Weighted clusters for the spin-1/2 XY model in a field on a four-coordinated tetragonal net, J = (1, 0.4), Δ = 0, h = 0.8

Spins 1/2 sit on an infinite four-coordinated tetragonal net. Its 3D cell has four sites (A1 to A4), and A4(0,0,1) is A4 shifted by (0,0,1) cells. Each cell's eight bonds form two symmetry classes:
class 1, J₁ = 1: A1–A4, A1–A4(0,0,1), A2–A3, A2–A3(0,0,1) (making chains)
class 2, J₂ = 0.4: A1–A2, A1–A3(0,−1,−1), A2–A4(1,0,1), A3–A4(1,1,0) (making chains)
H = Σ J (SˣᵢSˣⱼ + SʸᵢSʸⱼ + Δ SᶻᵢSᶻⱼ) − h Σ Sᶻᵢ counts each bond once, with Δ = 0, h = 0.8 and ħ = 1. Bound the ground-state energy per site, e.

Bounds are rounded outwards (lower ones down, upper ones up), and a tiny safety margin can shift even round values. Unless stated otherwise, gaps and percentages come from the printed numbers.

Let t₁, t₂ be the means of ⟨SˣSˣ + SʸSʸ⟩ over each class, z₁, z₂ those of ⟨SᶻSᶻ⟩ over each class and m that of ⟨Sᶻ⟩ over the sites. Then e = t₁ + 0.4 t₂ − 0.8 m. Let each bond take the field (2/7)|J| from each end. One bond splits by its total Sᶻ, with levels −0.5, 0.5, −2/7, 2/7 in class 1; −0.2, 0.2, −4/35, 4/35 in class 2. Term by term, e ≥ −0.5 − 0.2 = −0.7000.

Any state bounds e from above. These repeat a unit along the given cell vectors, perhaps with commuting or disjoint gates on top, so that interval arithmetic can evaluate them on the infinite lattice.
optimized unit | repeated by | e ≤
eight unentangled spins | (1,1,0) (1,−1,−1) (0,0,1) | −0.4642
eight spins with 16 commuting gates exp(−iθSᶻSᶻ), one a bond, in local axes | (1,1,0) (1,−1,−1) (0,0,1) | −0.4804
two 12-site clusters | (1,1,0) (1,−1,−1) (0,0,3) | −0.4784
one 16-site cluster joined by four 4-site gates | (1,1,0) (1,−1,−1) (0,0,2) | −0.4821

For Anderson's cluster bound, spread one cell's total couplings, 4 for t₁, 1.6 for t₂, 0 for z₁, 0 for z₂ and −3.2 for m, over the matching terms in a cluster, to make an operator W. Averaged over its symmetry copies, ⟨W⟩ = 4e in the ground state, so e ≥ λ/4 for its lowest eigenvalue λ. The weights can be tuned, and other terms added with weights that cancel over equivalent places, since neither changes that average. These are six of 50 clusters tried with tuned weights, each the best trade-off of bound and simplicity in its size range, except III, picked as a weaker contrast:
I, a class-1 bond with four of its six neighbours: A1, A4, A1(0,0,−1), A4(0,0,1), A3(−1,−1,0), A3(0,−1,−1)
II, a class-1 bond with its six neighbours: A1, A4, A1(0,0,−1), A4(0,0,1), A3(−1,−1,0), A3(0,−1,−1), A2, A2(−1,0,−1)
III, an octagon: A1, A2, A3, A1(0,1,1), A4(0,1,1), A3(−1,0,1), A2(−1,0,0), A4(0,0,1)
IV, a class-1 bond with its six neighbours and two further sites: A1, A4, A1(0,0,−1), A4(0,0,1), A3(−1,−1,0), A3(0,−1,−1), A2, A2(−1,0,−1), A1(0,0,1), A4(0,0,−1)
V, a class-2 bond with its six neighbours and four further sites: A1, A2, A3, A4(0,0,1), A4, A3(0,0,1), A3(0,−1,−1), A4(1,0,1), A1(0,0,1), A2(0,0,−1), A1(0,0,−1), A2(0,0,1)
VI, a class-2 bond with its six neighbours and six further sites: A1, A2, A3, A4(0,0,1), A4, A3(0,0,1), A3(0,−1,−1), A4(1,0,1), A1(0,0,1), A2(0,0,−1), A1(0,0,−1), A2(0,0,1), A2(−1,0,0), A1(0,1,1)

The table has certified lower bounds on e, with the number of free weights in brackets. The gap is from a row's best bound to the best trial state's energy, relative to that energy's magnitude, 0.4821.
cluster | sites | bonds by class | equal weights | tuned weights | added pair terms | added three-site terms | gap | seconds
I | 6 | 3+2 | −0.5630 | −0.5189 (4) | none free | −0.5189 (5) | 7.6% | 0.3
II | 8 | 3+4 | −0.6037 | −0.5095 (7) | −0.5076 (11) | −0.5075 (29) | 5.3% | 0.5
III | 8 | 4+4 | −0.5443 | none free | none free | none free | 13% | 0.3
IV | 10 | 5+4 | −0.5669 | −0.5037 (10) | −0.5022 (22) | −0.5021 (89) | 4.1% | 3
V | 12 | 8+5 | −0.5305 | −0.5003 (15) | −0.4976 (35) | −0.4972 (160) | 3.1% | 49
VI | 14 | 8+7 | −0.5482 | −0.4987 (18) | −0.4957 (48) | not run | 2.8% | 31
On VI, tuned weights close 75% of the gap from −0.5482 and added pair terms 4.5%. The 6 sites of I beat the 8 of III by 0.0254.

Number the sites of IV from 1 to 10. Each row's terms share its weight evenly.
for | terms | equal weight | mean in a ground state of that W | tuned weight
t₁ | 1–2 | 0.8 | −0.230 | 1.81
t₁ | 1–4, 2–3 | 1.6 | −0.332 | 1.69
t₁ | 3–10, 4–9 | 1.6 | −0.259 | 0.5
t₂ | 1–6, 2–5 | 0.8 | −0.111 | 0.8
t₂ | 1–7, 2–8 | 0.8 | −0.111 | 0.8
z₁ | 1–2 | 0 | −0.030 | −0.39
z₁ | 1–4, 2–3 | 0 | −0.091 | 0.34
z₁ | 3–10, 4–9 | 0 | −0.030 | 0.05
z₂ | 1–6, 2–5 | 0 | 0.053 | 0
z₂ | 1–7, 2–8 | 0 | 0.053 | 0
m | 1, 2 | −0.64 | 0.139 | −1.89
m | 3, 4 | −0.64 | 0.116 | −0.76
m | 5, 6 | −0.64 | 0.463 | −0.19
m | 7, 8 | −0.64 | 0.463 | −0.19
m | 9, 10 | −0.64 | 0.319 | −0.17
Equal weights let m be 0.116 on site 3 but 0.463 on the equivalent site 5. Tuning gives these two terms the weights −0.38 and −0.095, and both means become 0.211 in a mixture of the tuned W's lowest states. For total Sᶻ = 1, 2, 3, 4, 5, W's lowest levels are −1.9691, −2.0146, −2.0147, −1.9396, −1.6000, and no other sector goes below the least of them. With these rounded weights, interval Cholesky factorization proves W ≥ −2.0148, so e ≥ −0.5037.

That optimum still tells apart operators that the lattice makes equivalent. Added terms equalize the sets (a) and (b) in turn, each the best of up to four tried, using two of the twelve further free weights.
set | added terms | mean just before its turn | weight
(a) | SˣSˣ + SʸSʸ on 1–5, 2–6 | 0.205 | −0.394
(a) | SˣSˣ + SʸSʸ on 3–8, 4–7 | 0.222 | 0.394
(b) | SˣSˣ + SʸSʸ on 1–3, 2–4 | 0.208 | 0.442
(b) | SˣSˣ + SʸSʸ on 1–9, 2–10 | 0.202 | −0.442
The 15 earlier weights are now 2.301, 1.848, −0.149, 0.104, 1.496, −0.566, 0.198, 0.368, 0.66, −0.66, −2.216, −0.444, −0.276, −0.087, −0.177. With this rounding, W ≥ −2.0093, so e ≥ −0.5024, a gain of 0.0013. With unrounded weights, the two steps bring 72% and 28% of the gain. The table's −0.5022 comes from a separate certificate, with all 22 free weights tuned to seven decimals.

The best lower bound is the table's entry for VI with added pair terms, whose certificate isn't printed. So −0.4957 ≤ e ≤ −0.4821, which is 0.0179 to 0.0315 below the unentangled state's −0.4642. Diagonalizing 16 sites with periods (1,1,0) (1,−1,−1) (0,0,2) gives an uncertified −0.4955.
uncertified mean | optimum of cluster VI | best trial state | difference × coefficient in e
t₁ | −0.2335 | −0.2169 | 0.0166
t₂ | −0.2016 | −0.1740 | 0.0110
z₁ | 0.0092 | 0.0264 | 0.0000
z₂ | 0.0319 | 0.0550 | 0.0000
m | 0.2268 | 0.2445 | −0.0142
The last column adds up to 0.0134, which differs from cluster VI's gap of 0.0136 owing to rounding.

Retuning cluster V, without added terms, at other values of h gives these bounds, beside some of its uncertified means:
h | e ≥ | m
0.2 | −0.4168 | 0.06
0.4 | −0.4332 | 0.10
0.6 | −0.4614 | 0.17
1 | −0.5522 | 0.30
1.2 | −0.6181 | 0.36
1.6 | −0.8001 | 0.50
Used as a trial state at another h, the original ground state has energy e + (−m)(h − 0.8), which can't be below that row's bound. Since e ≤ −0.4821, h = 1.2 gives m ≤ (−0.6181 + 0.4821)/(−0.4) ≤ 0.340 and h = 0.4 gives m ≥ (−0.4332 + 0.4821)/0.4 ≥ 0.122.